Testing a bound from the variance for a sextic single well

(a) A particle on the line has H = −d²/dx² + V with V = x⁶/4 − 2x³ (ħ²/2m = 1). E₀ is its lowest energy. The state ψ = φ = e^(−x²) has mean energy η and variance σ². Let C = η − σ. Prove or refute the claim E₀ ≥ C.
(b) A particle on the line has H = −d²/dx² + V with V = x⁶/2 − 2x³ (ħ²/2m = 1). Let C = η − σ²/4, which is Temple's formula with the gap above φ in the harmonic problem whose lowest state is φ. The rest is as in (a).
(c) As in (a), with V = x⁶ − 2x³.

Bounds are rounded outwards (lower ones down, upper ones up), energy variances are rounded up, and in the proof C is rounded towards E₀. Percentages come from the rounded numbers as printed.

(a) For ψ = φ = e^(−x²), (H − 1)ψ = (x⁶/4 − 2x³ − 4x² + 1)φ. Averaging over the normalized φ², x is Gaussian with mean 0 and variance 1/4, so ⟨x²⟩ = 1/4, ⟨x³⟩ = 0, ⟨x⁴⟩ = 3/16, ⟨x⁵⟩ = 0, ⟨x⁶⟩ = 15/64, ⟨x⁸⟩ = 105/256, ⟨x⁹⟩ = 0 and ⟨x¹²⟩ = 10395/4096. Then
  (ψ, (H − 1)ψ) = ⟨x⁶/4 − 2x³ − 4x² + 1⟩ = 15/256 − 1 + 1 = 15/256
  ‖(H − 1)ψ‖² = ⟨x¹²/16 − x⁹ − 2x⁸ + 9x⁶/2 + 16x⁵ + 16x⁴ − 4x³ − 8x² + 1⟩ = 10395/65536 − 105/128 + 135/128 + 3 − 2 + 1 = 156827/65536
so η = 1 + 15/256 = 271/256 and σ² = 156827/65536 − (15/256)² < 2.39. Exactly, σ² = 78301/32768, so C = 271/256 − √(78301/32768) > −0.49. Some point of the spectrum lies within σ of η, but it need not be the lowest.

Take ψ = φ = e^(−3(x − 4/3)²/2), so that ψ′/φ = 4 − 3x. Averaging over the normalized φ², x is Gaussian with mean 4/3 and variance 1/6, so ⟨x⟩ = 4/3, ⟨x²⟩ = 35/18, ⟨x³⟩ = 82/27 and ⟨x⁶⟩ = 92213/5832. Then
  kinetic = ⟨9x² − 24x + 16⟩ = 35/2 − 32 + 16 = 3/2
  potential = ⟨x⁶/4 − 2x³⟩ = 92213/23328 − 164/27 = −49483/23328
and E₀ ≤ 3/2 − 49483/23328 < −0.62. That is less than C, so the claim is false.

A valid lower bound. For real W(x), integrating ‖ψ′ + Wψ‖² by parts gives H = A†A + U, with A = d/dx + W and U = V + W′ − W². As A†A ≥ 0, E₀ ≥ inf U, and a number lies under U if the difference can be written with no negative term. With W = kx³ + bx + a, U = (1/4 − k²)x⁶ − 2bkx⁴ − (2ak + 2)x³ + (3k − b²)x² − 2abx + b − a², and inf U is largest near a = −0.796, b = −0.325 and k = 0.500. For W = x³/2 − 5x/16 − 13/16,
  W′ = 3x²/2 − 5/16 and W² = x⁶/4 − 5x⁴/16 − 13x³/16 + 25x²/256 + 65x/128 + 169/256
  U = 5x⁴/16 − 19x³/16 + 359x²/256 − 65x/128 − 249/256
  U + 26/25 = (5/16)(x² − 19x/10 + 2/5)² + (31/1280)(x − 21/31)² + 309/49600 ≥ 0
so E₀ ≥ −26/25 = −1.04.

So −1.04 ≤ E₀ ≤ −0.62, a gap of 14% of the zero-point energy (3.06). Numerically (uncertified) E₀ ≈ −0.938. On the same scale the lower bound misses it by 3.3%, and the upper by 10%. C ≈ −0.487 lies above the numerical E₀ by 15% of that scale. The next level is near 1.84, against η ≈ 1.06.

(b) For ψ = φ = e^(−x²), (H − 1)ψ = (x⁶/2 − 2x³ − 4x² + 1)φ. Averaging over the normalized φ², x is Gaussian with mean 0 and variance 1/4, so ⟨x²⟩ = 1/4, ⟨x³⟩ = 0, ⟨x⁴⟩ = 3/16, ⟨x⁵⟩ = 0, ⟨x⁶⟩ = 15/64, ⟨x⁸⟩ = 105/256, ⟨x⁹⟩ = 0 and ⟨x¹²⟩ = 10395/4096. Then
  (ψ, (H − 1)ψ) = ⟨x⁶/2 − 2x³ − 4x² + 1⟩ = 15/128 − 1 + 1 = 15/128
  ‖(H − 1)ψ‖² = ⟨x¹²/4 − 2x⁹ − 4x⁸ + 5x⁶ + 16x⁵ + 16x⁴ − 4x³ − 8x² + 1⟩ = 10395/16384 − 105/64 + 75/64 + 3 − 2 + 1 = 35483/16384
so η = 1 + 15/128 = 143/128 and σ² = 35483/16384 − (15/128)² < 2.16. Exactly, σ² = 17629/8192, so C = 143/128 − (17629/8192)/4 = 18979/32768 > 0.579. Temple's inequality would need a proof that the rest of the spectrum lies above 143/128 + 4 = 655/128.

Take ψ = φ = e^(−5(x − 1/2)²/6), so that ψ′/φ = 5/6 − 5x/3. Averaging over the normalized φ², x is Gaussian with mean 1/2 and variance 3/10, so ⟨x⟩ = 1/2, ⟨x²⟩ = 11/20, ⟨x³⟩ = 23/40 and ⟨x⁶⟩ = 2743/1600. Then
  kinetic = ⟨25x²/9 − 25x/9 + 25/36⟩ = 55/36 − 25/18 + 25/36 = 5/6
  potential = ⟨x⁶/2 − 2x³⟩ = 2743/3200 − 23/20 = −937/3200
and E₀ ≤ 5/6 − 937/3200 = 5189/9600 < 0.541. That is less than C, so the claim is false.

A valid lower bound. With W = bx³ + a, U = (1/2 − b²)x⁶ − (2ab + 2)x³ + 3bx² − a², and inf U is largest near a = −0.265 and b = 0.570. For W = x³/2 − 3/8,
  W′ = 3x²/2 and W² = x⁶/4 − 3x³/8 + 9/64
  U = x⁶/4 − 13x³/8 + 3x²/2 − 9/64
  U + 9/64 = x⁶/4 − 13x³/8 + 3x²/2 = x²(x − 5/4)²[(1/4)(x + 5/4)² + 127/288] + (49/144)x²(x − 43/56)² ≥ 0
so E₀ ≥ −9/64 > −0.141.

So −0.141 ≤ E₀ ≤ 0.541, a gap of 30% of the zero-point energy (2.31). Numerically (uncertified) E₀ ≈ 0.3132. On the same scale the lower bound misses it by 20%, and the upper by 9.9%. C ≈ 0.5792 lies above the numerical E₀ by 12% of that scale. The next level is near 2.91, against η ≈ 1.12.

(c) For ψ = φ = e^(−x²), (H − 1)ψ = (x⁶ − 2x³ − 4x² + 1)φ. Averaging over the normalized φ², x is Gaussian with mean 0 and variance 1/4, so ⟨x²⟩ = 1/4, ⟨x³⟩ = 0, ⟨x⁴⟩ = 3/16, ⟨x⁵⟩ = 0, ⟨x⁶⟩ = 15/64, ⟨x⁸⟩ = 105/256, ⟨x⁹⟩ = 0 and ⟨x¹²⟩ = 10395/4096. Then
  (ψ, (H − 1)ψ) = ⟨x⁶ − 2x³ − 4x² + 1⟩ = 15/64 − 1 + 1 = 15/64
  ‖(H − 1)ψ‖² = ⟨x¹² − 4x⁹ − 8x⁸ + 6x⁶ + 16x⁵ + 16x⁴ − 4x³ − 8x² + 1⟩ = 10395/4096 − 105/32 + 45/32 + 3 − 2 + 1 = 10907/4096
so η = 1 + 15/64 = 79/64 and σ² = 10907/4096 − (15/64)² = 5341/2048. So C = 79/64 − √(5341/2048) = 79/64 − 7√218/64 < −0.38. Some point of the spectrum lies within σ of η, but it need not be the lowest.

With W = ax³, U = (1 − a²)x⁶ − 2x³ + 3ax², and inf U is largest near a = 0.424. For W = x³/2,
  W′ = 3x²/2 and W² = x⁶/4
  U = 3x⁶/4 − 2x³ + 3x²/2
  U = x²(x − 1)²[(3/4)(x + 1)² + 1/2] + x²(x − 1/2)² ≥ 0
so E₀ ≥ 0. That exceeds C, so the claim is true here.

Upper bound. The mean energy of any trial state is at least E₀. Take ψ = φ = e^(−(x − 1/4)²), so that ψ′/φ = 1/2 − 2x. Averaging over the normalized φ², x is Gaussian with mean 1/4 and variance 1/4, so ⟨x⟩ = 1/4, ⟨x²⟩ = 5/16, ⟨x³⟩ = 13/64 and ⟨x⁶⟩ = 1741/4096. Then
  kinetic = ⟨4x² − 2x + 1/4⟩ = 5/4 − 1/2 + 1/4 = 1
  potential = ⟨x⁶ − 2x³⟩ = 1741/4096 − 13/32 = 77/4096
and E₀ ≤ 1 + 77/4096 = 4173/4096 < 1.02.

So 0.00 ≤ E₀ ≤ 1.02, a gap of 55% of the zero-point energy (1.87). Numerically (uncertified) E₀ ≈ 0.866. On the same scale the lower bound misses it by 46%, and the upper by 8.2%. C ≈ −0.381 lies below the numerical E₀ by 67% of that scale. The next level is near 3.95, against η ≈ 1.23.